Casimir inequalities for the spin-(1, ½, 1) Heisenberg chain of linked isosceles triangles

Each cell n ∈ ℤ has spins aₙ, bₙ and cₙ of lengths 1, ½ and 1 (ħ = 1), and

H = Σₙ [4 (aₙ·bₙ + bₙ·cₙ) + 2 aₙ·cₙ + 3 cₙ·aₙ₊₁].

Bound the ground-state energy per cell, e, in exact rationals by adding angular momenta.

Bounds and percentage ranges are rounded outwards (lower ends down, upper ends up), but a fraction's decimal after ≈ is rounded to the nearest. The gap and percentages come from the printed bounds.

Averaged over n, let x = ⟨aₙ·bₙ + bₙ·cₙ⟩/2, y = ⟨aₙ·cₙ⟩ and z = ⟨cₙ·aₙ₊₁⟩, so that e = 8x + 2y + 3z. A block here is two groups of spins, with one coupling inside each and one between them. The pairs in a group of total length A add up to [A(A + 1) − Σs(s + 1)]/2, and groups of lengths A ≥ B have a scalar product in [−B(A + 1), AB]. A block's lowest level, averaged over its images under the lattice's symmetries, is a linear inequality on the means, and a linear program combines these.

Single bonds give x ≥ −1, y ≥ −2 and z ≥ −2, so e ≥ −8 − 4 − 6 = −18.

Blocks of three spins:
- (a₁ + b₁ + c₁)² ≥ 3/4 (spin ½ or more) puts its three pairs' sum at or above (3/4 − 2×2 − 3/4)/2, so 2x + y ≥ −2 (the last optimum had −4).
- With a₁ + c₁ of length 0, 1 or 2, 4 b₁·(a₁ + c₁) + a₁·c₁ is at least 0 − 2 = −2, −4 − 1 = −5 or −6 + 1 = −5, so 8x + y ≥ −5 (was −10).
- c₁·(b₁ + a₂) ≥ −1×(3/2 + 1), so x + z ≥ −5/2 (was −3).
Then e = (11/6)(2x + y) + (1/6)(8x + y) + 3(x + z) ≥ −11/3 − 5/6 − 15/2 = −12. An optimal point is x = −1/2, y = −1, z = −2. Such blocks of four, five or six gain nothing in x, y and z alone.

Bring in the uncoupled p = ⟨bₙ·aₙ₊₁ + cₙ·bₙ₊₁⟩/2, which must cancel in the end:
- With b₁ + c₁ of length ½ or 3/2, (a₁ + a₂)·(b₁ + c₁) + 2 b₁·c₁ is at least −3/2 − 2 = −7/2 or −9/2 + 1 = −7/2, so 3x + y + z + p ≥ −7/2.
- b₁·a₂ ≤ ½×1, so p ≤ 1/2.
Then e = (1/6)(8x + y) + (11/6)(3x + y + z + p) + (7/6)(x + z) − (11/6)p ≥ −5/6 − 77/12 − 35/12 − 11/12 = −133/12 ≈ −11.0833. An optimal point is x = −7/12, y = −1/3, z = −23/12, p = 1/2.

Bring in the uncoupled q = ⟨aₙ·aₙ₊₁ + cₙ·cₙ₊₁⟩/2 and r = ⟨cₙ·aₙ₊₂⟩, which must cancel in the end:
- With a₁ + a₂ and b₁ + c₁ of lengths (0, ½), (0, 3/2), (1, ½), (1, 3/2), (2, ½) or (2, 3/2), 4 (a₁ + a₂)·(b₁ + c₁) + a₁·a₂ + 8 b₁·c₁ is at least −10, 2, −13, −7, −13 or −13, so 12x + 4y + 4z + 4p + q ≥ −13.
- (b₁ + c₁ + a₂)² ≥ 3/4 (spin ½ or more) puts its three pairs' sum at or above (3/4 − 3/4 − 2×2)/2, so x + z + p ≥ −2.
- With c₁ + a₂ + b₂ of length ½, 3/2 or 5/2, −3 a₃·(c₁ + a₂ + b₂) + 2 (c₁·a₂ + c₁·b₂ + a₂·b₂) is at least −3/2 − 4 = −11/2, −9/2 − 1 = −11/2 or −15/2 + 4 = −7/2, so 2x + 2z − p − 3q − 3r ≥ −11/2.
- With c₁ + a₂ and c₂ + a₃ of lengths (0, 0), (0, 1), (0, 2), (1, 0), (1, 1), (1, 2), (2, 0), (2, 1) or (2, 2), −3 (c₁ + a₂)·(c₂ + a₃) + c₁·a₂ + 3 c₂·a₃ is at least −8, −5, 1, −7, −7, −4, −5, −8 or −8, so −3y + 4z − 6q − 3r ≥ −8.
- With c₁ + a₃ of length 0, 1 or 2, −4 b₂·(c₁ + a₃) + c₁·a₃ is at least 0 − 2 = −2, −2 − 1 = −3 or −4 + 1 = −3, so −8p + r ≥ −3.
Then e = (65/444)(8x + y) + (113/222)(12x + 4y + 4z + 4p + q) + (208/333)(x + z + p) + (16/333)(2x + 2z − p − 3q − 3r) + (9/148)(−3y + 4z − 6q − 3r) + (145/444)(−8p + r) ≥ −325/444 − 1469/222 − 416/333 − 88/333 − 18/37 − 145/148 = −2293/222 ≈ −10.3288. An optimal point is x = −68/111, y = −11/111, z = −129/74, p = 79/222, q = 11/37, r = −17/111.

All two-group blocks of up to six among seven consecutive spins (ordered a₁, b₁, c₁, a₂, …), with 12 unknowns, give e ≥ −526/51 ≈ −10.3137 from 7 inequalities, a separate certificate that is not printed. The uncoupled p, q and r were picked with hindsight, by trying subsets of the means in this program's certificate.

From above, take products of blocks in which two groups at full length are coupled to their least total spin. The projection theorem gives the moments, and a bond between blocks has their product. Periods of 1, 2 and 3 cells were searched.
- Single spins, repeated every cell: point a₁ up and b₁, c₁ down. Then x = (−1/2 + 1/2)/2 = 0, y = −1 and z = −1, so e ≤ −5.
- Pairs, repeated every two cells: couple a₁ with b₁ to total spin ½, pointing up, so that ⟨a₁·b₁⟩ = −1, ⟨aᶻ₁⟩ = 2/3 and ⟨bᶻ₁⟩ = −1/6; likewise c₂ with b₂, pointing down; couple c₁ with a₂ to a singlet, so that ⟨c₁·a₂⟩ = −2. Then x = (−2×1 + 2×0)/4 = −1/2, y = 0 and z = (−2 − 4/9)/2 = −11/9, so e ≤ −23/3 ≈ −7.6667.
- Up to five spins, repeated every two cells: couple b₁ + a₂ (spin 3/2) with c₁ + b₂ (spin 3/2) to a singlet, so that, for example, ⟨b₁·b₂⟩ = −5/12, ⟨c₁·a₂⟩ = −5/3 and ⟨b₁·c₁⟩ = −5/6; couple c₂ with a₃ to a singlet, so that ⟨c₂·a₃⟩ = −2. Then x = (2×0 − 2×5/6)/4 = −5/12, y = 0 and z = (−5/3 − 2)/2 = −11/6, so e ≤ −53/6 ≈ −8.8333.

Numerically, locally translation-invariant density matrices on 8 spins certify e ≥ −9.622 (0.8 s for the best cluster tried), and a matrix-product state of bond dimension 32 certifies e ≤ −9.508 (2 s). The gap between the rational bounds −526/51 (from all two-group blocks) and −53/6 is 1.48, about 16% of |e| ≈ 9.508. By the numerical bounds, the rational lower bound's own error is 46 to 55% of that gap.

The matrix-product state has x = −0.5686, y = 0.0570, z = −1.6913, p = 0.3207, q = −0.0248 and r = −0.0367 (uncertified). Its excess over −2293/222 is the sum of each inequality's slack times its multiplier:

inequality | slack | multiplier | product
8x + y ≥ −5 | 0.5082 | 65/444 | 0.0744
12x + 4y + 4z + 4p + q ≥ −13 | 0.8976 | 113/222 | 0.4569
x + z + p ≥ −2 | 0.0608 | 208/333 | 0.0380
2x + 2z − p − 3q − 3r ≥ −11/2 | 0.8440 | 16/333 | 0.0406
−3y + 4z − 6q − 3r ≥ −8 | 1.3227 | 9/148 | 0.0804
−8p + r ≥ −3 | 0.3977 | 145/444 | 0.1299

These products, from the rounded means, add up to 0.8202.